Bosons at fillings 2/3, 3/2 and 6 of the lowest Landau level, with V₀ = 1

Spinless bosons on the infinite plane are confined to the lowest Landau level, with ν particles per flux quantum. A pair with relative angular momentum m costs Vₘ, with V₀ = 1, and all others zero. We bound e, the least energy per particle, in this projected model.

Bounds are rounded outwards: lower ones down, and upper ones (the trial states' energies) up. Gaps and percentages come from the printed numbers.

The guiding centres Rⱼ have a structure factor s = ⟨|Σⱼ exp(ik·Rⱼ)|²⟩/N ≥ 0, averaged over angles and without the mean density's peak. Write x = k² and [f] = ∫s f exp(−x/2) dx. A particle has on average aₘ = 2ν − 2(−1)ᵐ + [Lₘ] ≥ 0 partners of relative angular momentum m, with Laguerre's Lₘ(x). The statistics make aₘ = 0 for odd m. With U = L₀ = 1, e = ½ΣVₘaₘ = ν − 1 + [U]/2. Since s ≥ 0, any W ≤ U has [W] ≤ [U]. A certificate is a W whose moment the constraints bound from below. Interval arithmetic proves each inequality for all x > 0.

ν = 2/3. No short certificate was found that gains much.

ν = 3/2.
W = −0.17L₁ + 0.02L₃ = −0.15 + 0.11x + 0.06x²/2 − 0.02x³/6 ≤ U

x | 0.5 | 1 | 2 | 4 | 7.4 | 10 | 15
U | 1.000 | 1.000 | 1.000 | 1.000 | 1.000 | 1.000 | 1.000
W | −0.088 | −0.013 | 0.163 | 0.557 | 0.956 | 0.617 | −3.000

So [W] = 0.3 + 0.3ν, and e ≥ 0.5 + 0.375 = 0.875.

ν = 6. Use the same certificate.

So [W] = 0.3 + 0.3ν, and e ≥ 5 + 1.05 = 6.05.

From above, a condensate with one vortex in each cell of area 2π has e = νΣU(G²) exp(−G²/2), over all reciprocal vectors. The triangular lattice's first shells, of six each, have G² = 4π/√3 times 1, 3 and 4, where U = 1.000, 1.000 and 1.000. The table sums all shells, unrounded. Laughlin's 1/p state has aₘ = 0 for m < p, so its energy is at most the largest that the constraints then allow.

State | ν = 2/3 | ν = 3/2 | ν = 6
triangular vortex lattice | 0.774 | 1.74 | 6.96
square vortex lattice | 0.787 | 1.78 | 7.09
domains of Laughlin's 1/2 and a vortex lattice | 0.580 (lattice at ν = 1) | 1.90 (lattice at ν = 7/4) | –

Optimized lower bounds follow, first from the pair constraints up to a given m, and last with one group of them left out.

Constraints | ν = 2/3 | ν = 3/2 | ν = 6 | Time
m ≤ 1 | 0 | 0.49 | 4.99 | <0.01 s
m ≤ 3 | 0 | 0.89 | 6.09 | 0.02 s
m ≤ 5 | 0 | 0.92 | 6.14 | 0.03 s
m ≤ 7 | 0 | 0.92 | 6.14 | 0.02 s
m ≤ 11 | 0 | 0.93 | 6.14 | 0.04 s
m ≤ 15 | 0 | 0.93 | 6.15 | 0.05 s
m ≤ 19 | 0 | 0.93 | 6.15 | 0.06 s
m ≤ 19 without the statistics' zeros | 0 | 0.49 | 4.99 | –
m ≤ 19 without aₘ ≥ 0 | −0.068 | 0.89 | 6.11 | –

With gaps relative to the best trial energy:
At ν = 2/3, 0 ≤ e ≤ 0.580 (100%); these constraints give only the trivial lower bound.
At ν = 3/2, 0.93 ≤ e ≤ 1.74 (47%).
At ν = 6, 6.15 ≤ e ≤ 6.96 (12%).

The first amplitudes at the relaxations' optima are uncertified, and 0 means under 0.0005. They're left out for ν = 2/3.

m | 0 | 2 | 4 | 6
ν = 3/2: aₘ with pair constraints | 1.87 | 10.47 | 0 | 8.32
in the best trial state | 3.48 | 9.20 | 0 | 12.86
ν = 6: aₘ with pair constraints | 12.30 | 38.12 | 0 | 46.07
in the best trial state | 13.92 | 36.79 | 0 | 51.43